Moment hierarchy for the transverse-field Ising model on a six-coordinated hexagonal net, J = (−0.6, 1), h = 1

Spins 1/2 with Pauli matrices X, Y, Z sit on an infinite six-coordinated hexagonal net. Its 3D cell has three sites (A1 to A3), and A1(0,0,1) is A1 shifted by (0,0,1) cells. Each cell's nine bonds form two symmetry classes:
class 1, J₁ = −0.6: A1–A1(0,0,1), A2–A2(0,0,1), A3–A3(0,0,1) (making chains)
class 2, J₂ = 1: A1–A2, A1–A2(−1,0,0), A1–A3(0,0,−2), A1–A3(0,1,−2), A2–A3, A2–A3(1,1,0) (making separate nets)
H = Σ J ZᵢZⱼ − h Σ Xᵢ counts each bond once, with h = 1. Bound the ground-state energy per site, e.

Bounds and proved ranges are rounded outwards (lower ends down, upper ends up). Gaps and percentages come from the printed numbers.

Let z₁, z₂ be the means of ⟨ZZ⟩ over each class and x that of ⟨X⟩ over the sites. Then e = −0.6 z₁ + 2z₂ − x. Squares give a first bound. Products are symmetrized, so that anticommuting strings cancel, and a string outside H is bounded by ±1.
Call A1 site 0 and A1(0,0,1), A1(0,0,−1), A2, A2(−1,0,0), A3(0,0,−2), A3(0,1,−2) sites 1 to 6, with T₁ = Z₀Z₁+Z₀Z₂, T₂ = Z₀Z₃+Z₀Z₄+Z₀Z₅+Z₀Z₆ and T₃ = X₀. For V = −2.8 + 0.3 T₁ − 0.5 T₂ + T₃,
  0 ≤ V² = 7.84 − 1.68 T₁ + 2.8 T₂ − 5.6 T₃ + 0.09 T₁² − 0.3 T₁T₂ + 0.6 T₁T₃ + 0.25 T₂² − T₂T₃ + T₃².
On average T₁ = 2z₁, T₂ = 4z₂, T₃ = x, T₁² ≤ 4, T₁T₂ ≥ −8, T₁T₃ = 0, T₂² ≤ 16, T₂T₃ = 0 and T₃² = 1, so −3.36 z₁ + 11.2 z₂ − 5.6 x ≥ −15.6.
Multiplying by 5/28 gives e ≥ −2.7858.

Any state bounds e from above. These repeat a unit along the given cell vectors, perhaps with commuting or disjoint gates on top, so that interval arithmetic can evaluate them on the infinite lattice.
optimized unit | repeated by | e ≤
twelve unentangled spins | (1,0,0) (0,1,0) (0,0,4) | −2.125 + 10⁻⁶
twelve spins with 36 commuting gates exp(−iθSᶻSᶻ), one a bond, in local axes | (1,0,0) (0,1,0) (0,0,4) | −2.1257
one 12-site cluster | (1,0,0) (0,1,0) (0,0,4) | −2.1253
one 16-site and one 8-site cluster joined by six 4-site gates | (1,2,0) (1,0,0) (0,0,4) | −2.1255

The matrix ⟨P†Q⟩ over any list of operators is positive semidefinite in every state. A ground state averaged over symmetries keeps its energy, so entries can be equated under translations and 12 point operations, and many vanish or coincide by spin symmetries and time reversal. Optimizing over the remaining entries, or moments, is a semidefinite program, whose dual certificate is verified in interval arithmetic. The list is centred on A1, with 1 included, and reach is the sum of an operator's sites' distances from the centre, in bonds. For example, with A1, A1(0,0,1), A2, A1(0,0,−1) as sites 0 to 3, the matrix's real part includes
P \ Q | Z₀ | Z₁ | Z₂ | Z₃ | iY₀
Z₀ | 1 | z₁ | z₂ | z₁ | x
Z₁ | z₁ | 1 | ⟨Z₁Z₂⟩ | ⟨Z₁Z₃⟩ | 0
Z₂ | z₂ | ⟨Z₁Z₂⟩ | 1 | ⟨Z₂Z₃⟩ | 0
Z₃ | z₁ | ⟨Z₁Z₃⟩ | ⟨Z₂Z₃⟩ | 1 | 0
iY₀ | x | 0 | 0 | 0 | 1

rung | operators added (how many) | moments | e ≥ | relative gap to −2.1257 | uncertified z₁, z₂, x | seconds
1 | X, Y, Z to reach 1 (21); H's own bond strings to reach 1 (6) | 33 | −2.7124 | 28% | 0.96, −0.96, 0.22 | <0.1
2 | X, Y, Z to reach 3 (249); H's own bond strings to reach 4 (46) | 635 | −2.2989 | 8.1% | 0.53, −0.84, 0.30 | 0.7
3 | other Pauli strings on bonds to reach 1 (48) | 1221 | −2.2119 | 4.1% | 0.60, −0.78, 0.29 | 1
4 | H's own bond strings to reach 5 (128); other Pauli strings on bonds to reach 4 (368) | 4475 | −2.2027 | 3.6% | 0.61, −0.78, 0.28 | 24

Starting from rung 3's −2.2119, each group of operators is either dropped or extended by one shell, and the extensions' gains were used to choose rung 4:
operators | e ≥ if dropped | next reach (how many) | moments | e ≥ if extended
X, Y, Z | −2.6988 | 4 (567) | 2304 | −2.2116
H's own bond strings | −2.2978 | 5 (128) | 1816 | −2.2094
other Pauli strings on bonds | −2.2989 | 3 (288) | 3178 | −2.2034
Dropping X, Y, Z costs most, 0.4869 or 565% of that rung's gap. Of the extensions that were run, that of other Pauli strings on bonds gains most, 0.0085 or 9.9% of that rung's gap.

Rung 4 raises the −2.7858 worked out above to −2.2027, with a separate certificate that isn't printed. So −2.2027 ≤ e ≤ −2.1257. Diagonalizing 12 sites with periods (1,1,−2) (1,0,1) (0,1,1) gives an uncertified −1.5943, which the upper bound rules out for the infinite lattice. Minimizing and maximizing a mean under rung 3 and e ≤ −2.1257 bounds it too.
symmetry-averaged mean | rung 4, uncertified | best trial state | proved range
z₁ | 0.609 | 0.0003 | −0.003 to 0.804
z₂ | −0.781 | −0.936 | −0.964 to −0.640
x | 0.276 | 0.253 | 0.072 to 0.508
ZZ on A1–A2(0,0,−1) (2 steps) | −0.237 | not run | −0.331 to 0.003
ZZ on A1–A3 (2 steps) | 0.464 | not run | 0.111 to 0.960
ZZ on A1–A2(0,1,−1) (3 steps) | −0.205 | not run | −0.346 to 0.185
ZZ on A1–A2(0,1,0) (3 steps) | −0.750 | not run | not run
ZZ on A1–A1(1,1,0) (4 steps) | 0.861 | not run | not run

At other values of h, rung 3 and a state with commuting gates, its repeating unit and angles chosen afresh for each row, give these bounds, beside the rung's uncertified means:
h | e ≥ | e ≤ | relative gap | z₁ | z₂ | x | ZZ on A1–A2(0,0,−1)
0.25 | −2.0717 | −2.0078 | 3.2% | 0.65 | −0.83 | 0.08 | −0.26
0.5 | −2.1005 | −2.0312 | 3.4% | 0.65 | −0.82 | 0.15 | −0.26
0.75 | −2.1474 | −2.0705 | 3.7% | 0.63 | −0.80 | 0.22 | −0.25
1.25 | −2.2937 | −2.1971 | 4.4% | 0.56 | −0.75 | 0.36 | −0.21
1.5 | −2.3924 | −2.2850 | 4.7% | 0.51 | −0.72 | 0.43 | −0.19
2 | −2.6369 | −2.5122 | 5.0% | 0.41 | −0.65 | 0.55 | −0.15